Boundary terms in a cluster bound for the t–J model on the dimerized chain at n = 3/4

Spin-½ electrons move on an infinite one-dimensional lattice with sites A and B in each cell, and the operators c are projected so that no site is doubly occupied. Each cell's bonds, with the far end's cell offset in brackets, are of two types:
  α (strong): A–B, with t = 1, J = 0.4
  β (weak): B–A(1), with t = 0.5, J = 0.1
Each site has two bonds.

  H = Σ_bonds [−t T_ij + J(S_i·S_j − (1/4) n_i n_j)],

with T_ij = Σ_σ (c†_iσ c_jσ + h.c.), n_i = n_i↑ + n_i↓ and S_i the spin at i. There are n = 3/4 electrons per site, or 3/2 per cell, and e is the ground-state energy per site.

Take the cluster A0 B0 A1 B1 A2 B2, with sites numbered 1 to 6 in that order. Sites are named by position, so B1 is site B of cell 1. Which equalities between the means of equivalent operators raise its lower bound on e most, starting from equal weights?

Bounds are rounded outwards (lower ones down, upper ones up). Gaps and percentages come from the printed numbers.

Averaging a ground state over the lattice's symmetries keeps its energy and gives equivalent terms equal means. All sites are equivalent. So if a cluster operator h has the same total coefficient, for each type of term, as one cell of H − μ Σ n_i, then 2e − 1.5μ = ⟨h⟩, which is at least the lowest level λ of h over all sectors of particle number and Sᶻ. Each bound has its own best μ, and a cluster's means refer to a mixture of the lowest states of h with the right density. The cluster has the bonds α 12 34 56, β 23 45. Equal weights give
  h = −(1/3)(T_12 + T_34 + T_56) − 0.25(T_23 + T_45) + (2/15)(S_1·S_2 + S_3·S_4 + S_5·S_6) − (1/30)(n_1 n_2 + n_3 n_4 + n_5 n_6) + 0.05(S_2·S_3 + S_4·S_5) − 0.0125(n_2 n_3 + n_4 n_5) − μ[(1/3)(n_1 + n_2 + n_3 + n_4 + n_5 + n_6)],
and e ≥ −0.45890 at μ ≈ 0.77. The largest sector has 90 states. Some of the means that should agree are (uncertified)
  T_12 0.427, T_34 0.532;
  S_1·S_2 −0.388, S_3·S_4 −0.186;
  n_1 n_2 0.555, n_3 n_4 0.418;
  n_1 0.829, n_2 0.723, n_3 0.697.

Upper bounds come from trial states. Uncorrelated sites, filled at random, have energy −9/256. A Fermi sea with one fixed spin direction on each site in a quadrupled cell (hardly any net spin, densities that differ by up to 0.38 on equivalent sites) gives e ≤ −0.34542. Matrix-product states of bond dimension 16, 40 and 100 give e ≤ −0.43844, −0.43903 and −0.43915. A gap is the distance from a lower bound to −0.43915, relative to the energy −9/256 + 0.43915 ≈ 0.40399 gained over the uncorrelated sites.

If operators F and G are equivalent in the lattice, a multiple of F − G may be added to h, and the best one forces ⟨F⟩ = ⟨G⟩. Below, operators are averaged over the permutations generated by (1 6)(2 5)(3 4). We write S_ij = ½ c†_i σ c_j + h.c. (σ being the Pauli matrices). For the five types of operator whose means disagree most, among simple ones on up to three orbitals, imposing just the most violated relation gives
  n_2 T_13 − n_3 T_24, with mean 0.214: e ≥ −0.45706;
  S_3·S_4 − S_1·S_2, with mean 0.202: e ≥ −0.45626;
  T_13 − T_24, with mean 0.185: e ≥ −0.45748;
  S_3·S_45 − S_1·S_23, with mean 0.169: e ≥ −0.45662;
  n_3 T_46 − n_1 T_24, with mean 0.145: e ≥ −0.45790.
Each step below makes such trials and keeps the best, reoptimizing all coefficients. An arrow is a translation, and ~ another symmetry.
step | F | G | their sites | ⟨F⟩, ⟨G⟩ before | both after | lower bound | its rise as a share of the starting gap
1 | S_3·S_4 | S_1·S_2 | A1 B1 → A0 B0 | −0.186, −0.388 | −0.317 | −0.45626 | 13%
2 | n_1 | n_2 | A0 ~ B0 | 0.804, 0.694 | 0.746 | −0.45172 | 23%
3 | S_3·S_24 | S_2·S_13 | A1 B0 B1 ~ B0 A0 A1 | −0.198, −0.252 | −0.223 | −0.45039 | 6.7%
4 | S_3·S_14 | S_2·S_14 | A1 A0 B1 ~ B0 A0 B1 | −0.061, −0.094 | −0.077 | −0.44989 | 2.5%
5 | n_3 T_12 | n_2 T_34 | A1 A0 B0 ~ B0 A1 B1 | 0.443, 0.425 | 0.435 | −0.44967 | 1.1%
6 | S_1·S_23 | S_3·S_45 | A0 B0 A1 → A1 B1 A2 | −0.190, −0.218 | −0.205 | −0.44914 | 2.7%

Steps 3, 4, 5 and 6 bring in operators that h did not contain. Rounded to three decimals, the final certificate, at μ = 0.785, adds to h
  0.195(S_3·S_4 − S_1·S_2) + 0.175(n_1 − n_2) + 0.073(S_3·S_24 − S_2·S_13) + 0.098(S_3·S_14 − S_2·S_14) + 0.092(n_3 T_12 − n_2 T_34) + 0.074(S_1·S_23 − S_3·S_45).
With 0, 1, 2, … electrons the lowest levels are about 0.00, −0.81, −1.50, −1.95, −2.076, −2.076, −2.00. The proved minimum gives e ≥ [−2.07593 + 0.785 × 1.5]/2 ≥ −0.44922. A separate certificate, not shown, has less rounded coefficients, and its own minimum over all particle numbers gives −0.44914.

Optimizing the weights of H's terms imposes 5 relations and gives −0.44974. Whole families add to that:
family | more relations | lower bound | share of that gap closed
+ S_k·S_ij | 6 | −0.44900 | 7.0%
+ n_k T_ij | 6 | −0.44914 | 5.7%
+ T_ij | 1 | −0.44918 | 5.3%
+ n_k S_i·S_j | 6 | −0.44927 | 4.4%
+ S_i·S_j | 1 | −0.44946 | 2.6%
+ the families on up to two orbitals together | 3 | −0.44917 | 5.4%
+ the families on up to three orbitals together | 23 | −0.44866 | 10%
The single families' largest mismatches at the optimized weights are S_3·S_14 −0.069 against S_2·S_14 −0.086; n_3 T_24 0.191 against n_2 T_13 0.159; T_24 0.210 against T_13 0.178; n_3 S_4·S_6 −0.053 against n_1 S_2·S_4 −0.062; S_1·S_3 −0.034 against S_2·S_4 −0.045.
The families n_i n_j and n_k n_i n_j, with three relations in all, gain next to nothing alone and have no row. The last row took 0.2 s from a warm start, and the six chosen relations reach 95% of its gain over their starting point.

The gap 0.00951 of the best bound splits among the terms of H by the difference of their uncertified means:
term | coefficient per site | mean in the bound | in the best trial state | part of the gap
T_ij on α bonds | −0.5 | 0.4800 | 0.4781 | 0.0010
S_i·S_j on α bonds | 0.2 | −0.3104 | −0.3144 | −0.0008
n_i n_j on α bonds | −0.05 | 0.5061 | 0.5064 | −0.00002
T_ij on β bonds | −0.25 | 0.4237 | 0.3932 | 0.0076
S_i·S_j on β bonds | 0.05 | −0.1781 | −0.1413 | 0.0018
n_i n_j on β bonds | −0.0125 | 0.5168 | 0.5225 | −0.0001

Result: −0.44866 ≤ e ≤ −0.43915, a gap of 2.4%. The lower bound comes from adding the families on up to three orbitals together, by a separate certificate that is not shown. The best mean-field energy found, −0.34542, is too high by 0.09373 to 0.10324.